Four electrons in a row of four wells, in one dimension

Four electrons (ħ = m = 1) move in the continuum on the whole line, in the potential v(x) = −4.5/cosh²(x + 3.25) − 4.5/cosh²(x + 0.75) − 4/cosh²(x − 1.25) − 4.5/cosh²(x − 3.25). They have the softened Coulomb repulsion w(r) = 2/√(r² + 1). E is the lowest singlet, and E′ the lowest triplet.

Bounds, including those on v, orbital energies and Onsager's cost, are rounded outwards (lower ones down, upper ones up). Gaps and the percentage recovered come from the printed numbers.

Cutting the line at ±8 with Neumann conditions can only lower E, and v ≥ −0.002 outside. With one, two, three or four electrons out there, their repulsion dropped and the rest bounded as below, the energy is at least −9.678 − 0.002 = −9.680, −7.289 − 2 × 0.002 = −7.293, −4.095 − 3 × 0.002 = −4.101 or −4 × 0.002 = −0.008. So a lower bound for |x| < 8 holds on the whole line, up to −9.680.

Inside the cuts, orbitals 1 to 4 have energies of at least −4.095, −3.836, −3.467, −3.310. Dropping w gives E ≥ −2 × 4.095 − 2 × 3.836 = −15.862.

Onsager: w is positive definite, so the four electrons with countercharges 1, 0.9, 0.8 and 1.1 at −3.25, −0.75, 1.25 and 3.25 have energy ≥ 0, self-terms included. In place of their repulsion, v gains w(|x + 3.25|) + 0.9w(|x + 0.75|) + 0.8w(|x − 1.25|) + 1.1w(|x − 3.25|), at a cost of ½(4 + 1² + 0.9² + 0.8² + 1.1²)w(0) + 1.6w(2) + 0.9w(2.5) + 0.99w(4) + 0.8w(4.5) + 1.1w(6.5) ≤ 10.922. The new levels inside the cuts give E ≥ −2 × 0.412 − 2 × 0.280 − 10.922 = −12.306, recovering 75% of w's effect (about 4.75).

A preliminary trial state gives E ≤ −11.1. Bazley's inequality w ≥ P[P(w + c)⁻¹P]⁻¹P − c holds for any projection P and shift c > 0. If P keeps the orbital products with energy under the cutoff −11.1 + 6c, all others stay at or above −11.1, and a finite matrix gives the bound. Projected singly, the pairs in the orbitals (1,1,2,2), even or odd under exchange, would trade means for harmonic means:
pair | number | ⟨w⟩ | 1/⟨1/(w + 0.02)⟩ − 0.02
(1,1) even | 1 | 1.252 | 1.046
(1,2) odd | 3 | 1.074 − 0.328 ≈ 0.746 | 0.662
(1,2) even | 1 | 1.074 + 0.328 ≈ 1.402 | 1.217
(2,2) even | 1 | 1.099 | 0.796
First order is about −15.862 + 1.252 + 3 × 0.746 + 1.402 + 1.099 ≈ −9.871. The cutoff −10.98 keeps 159 singlets and gives −11.115. The best trial state's main configurations in the first eight orbitals have these uncertified weights.
orbitals | energy | in that matrix's lowest state | in the best trial state
(1,1,2,3) | −2 × 4.095 − 3.836 − 3.467 = −15.493 | 0.4239 | 0.4255
(1,2,2,3) | −4.095 − 2 × 3.836 − 3.467 = −15.234 | 0.1797 | 0.1767
(1,1,2,4) | −2 × 4.095 − 3.836 − 3.310 = −15.336 | 0.1372 | 0.1372
(1,1,2,2) | −2 × 4.095 − 2 × 3.836 = −15.862 | 0.0884 | 0.0883
(1,2,3,4) | −4.095 − 3.836 − 3.467 − 3.310 = −14.708 | 0.0342 | 0.0336
(1,2,3,3) | −4.095 − 3.836 − 2 × 3.467 = −14.865 | 0.0186 | 0.0188
(1,1,3,3) | −2 × 4.095 − 2 × 3.467 = −15.124 | 0.0178 | 0.0180
all others | – | 0.1002 | 0.1019

Rayleigh–Ritz with walls at ±8 gives upper bounds, and gaps are relative to w's effect, 4.75.
c | cutoff | Neumann states | lower | upper | gap | time
0.02 | −10.98 | 159 | −11.1148 | −11.1085 | 0.13% | 0.12 s
0.3 | −9.3 | 392 | −11.1117 | −11.1101 | 0.034% | 0.28 s
0.7 | −6.9 | 1076 | −11.11078 | −11.11039 | 0.0082% | 1.3 s
So −11.11078 ≤ E ≤ −11.11039. The trial state has ⟨Σw⟩ ≈ 4.16 and largest natural occupations 1.884, 1.360, 0.644, 0.107, with 1.01, 0.96, 0.80 and 1.23 electrons nearest to x = −3.25, −0.75, 1.25 and 3.25.

The same method encloses the other states.
state | bound without w (inside the cuts) | main orbitals and weight | lower | upper | minus E
lowest triplet | −15.493 | (1,1,2,3), 54% | −11.08514 | −11.08476 | [0.02525, 0.02602]
lowest quintet | −14.708 | (1,2,3,4), 94% | −10.68305 | −10.68287 | [0.42734, 0.42791]
The ratio of the quintet's excitation energy to the triplet's lies in [16.42, 16.95].

Other repulsions give:
w | E | E′ − E
0.2/√(r² + 1) | [−15.27069, −15.27059] | [0.26527, 0.26543]
0.5/√(r² + 1) | [−14.43701, −14.43678] | [0.12499, 0.12566]
1/√(r² + 1) | [−13.24938, −13.24878] | [0.04525, 0.04639]
3/√(r² + 1) | [−9.0660, −9.0648] | [0.0176, 0.0203]